Spectral gap of a quantum graph with ten vertices and 13 wires

The wires are AC, BD, CH, DF, EG, FG, FH, GH of length 1; AB, AI, BC, DE, EJ of length 3. The Hamiltonian is −d²/dx², with ψ continuous and outgoing slopes that add up to zero at each vertex, so λ₁ = 0. Bound the gap λ₂. Does an extra wire raise it or lower it?

Bounds are rounded outwards (lower ones down, upper ones up). Percentages and ratios come from the printed bounds.

Cutting AI or EJ disconnects the graph, so rearrangement compares it only with an interval of the same length 23 (Nicaise): λ₂ ≥ π²/529 ≥ 0.0186.

From above, take ψ linear on each wire, with A = −6, B = −2, C = −3, D = 1, E = 6, F = 2, G = 3, H = 1, I = −12, J = 12.

wire | ℓ | ∫ψ′² | ∫ψ | ∫ψ²
AB | 3 | 16/3 | −12 | 52
AC | 1 | 9 | −9/2 | 21
AI | 3 | 12 | −27 | 252
BC | 3 | 1/3 | −15/2 | 19
BD | 1 | 9 | −1/2 | 1
CH | 1 | 16 | −1 | 7/3
DE | 3 | 25/3 | 21/2 | 43
DF | 1 | 1 | 3/2 | 7/3
EG | 1 | 9 | 9/2 | 21
EJ | 3 | 12 | 27 | 252
FG | 1 | 1 | 5/2 | 19/3
FH | 1 | 1 | 3/2 | 7/3
GH | 1 | 4 | 2 | 13/3
all | 23 | 88 | −3 | 2036/3

With its mean removed, λ₂ ≤ 88/(2036/3 − (−3)²/23) = 6072/46801 ≤ 0.1298.

On all such functions, ∫ψ′² − 0.126∫ψ² has the diagonal (1.373, 1.373, 2.123, 2.123, 1.373, 2.874, 2.874, 2.874, 0.2073, 0.2073) and the off-diagonals −1.021 for ℓ = 1 and −0.3963 for ℓ = 3. Of its pivots 1.37, 1.26, 0.984, 0.975, 1.21, 1.66, 0.884, −8.16, 0.142, 0.012, one is negative, so these functions' gap exceeds 0.126. The rest of a general ψ vanishes at the vertices, adds its energy without a cross term, and costs at least π²/9. By Cauchy–Schwarz, 1/λ₂ ≤ 1/0.126 + 9/π², so λ₂ ≥ 0.1130. Dividing the wires into equal elements, the same two arguments give:

length | nodes | lower | upper | width/upper | time
1 | 20 | 0.1180 | 0.1196 | 1.3% | 1 ms
1/2 | 43 | 0.11827 | 0.11864 | 0.31% | 2 ms
1/4 | 89 | 0.118322 | 0.118412 | 0.076% | 5 ms
1/8 | 181 | 0.118334 | 0.118358 | 0.020% | 20 ms

On a wire of length ℓ, a solution of energy k² is fixed by its end values, which allows an exact count. The number of levels below k² is Σ⌊kℓ/π⌋ plus the number of negative Gaussian pivots of the vertex matrix with diagonal Σ cot kℓ and off-diagonals −1/sin kℓ.

Here every kℓ is below π, so only the pivots count.

k | pivots, A to J | count
0.344 | 3.99, 3.65, 2.84, 2.81, 3.50, 4.81, 2.53, −24.9, 0.410, 4.4×10⁻⁵ | 1
0.34401 | 3.99, 3.65, 2.84, 2.81, 3.50, 4.81, 2.53, −25.0, 0.409, −6.5×10⁻⁵ | 2

The count alone gives 0.1183360 ≤ λ₂ ≤ 0.1183429, and its lower bound is 6.4 times the first one.

An extra wire adds both a connection and some length. The same count is repeated for four of the 45 pairs of vertices, starting where the trial ψ differs most.

added | ℓ | trial ψ at its vertices | new λ₂ ≥ | new λ₂ ≤ | change of midpoint
IJ | 1 | −12, 12 | 0.19414 | 0.19415 | +64%
IJ | 3 | −12, 12 | 0.13563 | 0.13564 | +15%
IJ | 8 | −12, 12 | 0.069891 | 0.069892 | −41%
BI | 1 | −2, −12 | 0.13212 | 0.13213 | +12%
BI | 3 | −2, −12 | 0.11831 | 0.11832 | −0.02%
BI | 8 | −2, −12 | 0.077315 | 0.077316 | −35%
EJ | 1 | 6, 12 | 0.11888 | 0.11889 | +0.46%
EJ | 3 | 6, 12 | 0.097842 | 0.097843 | −17%
EJ | 8 | 6, 12 | 0.060122 | 0.060124 | −49%
BH | 1 | −2, 1 | 0.12118 | 0.12119 | +2.4%
BH | 3 | −2, 1 | 0.11974 | 0.11975 | +1.2%
BH | 8 | −2, 1 | 0.11780 | 0.11781 | −0.45%

Among these, the largest rise is 64%, for IJ of length 1, and the largest fall is 49%, for EJ of length 8.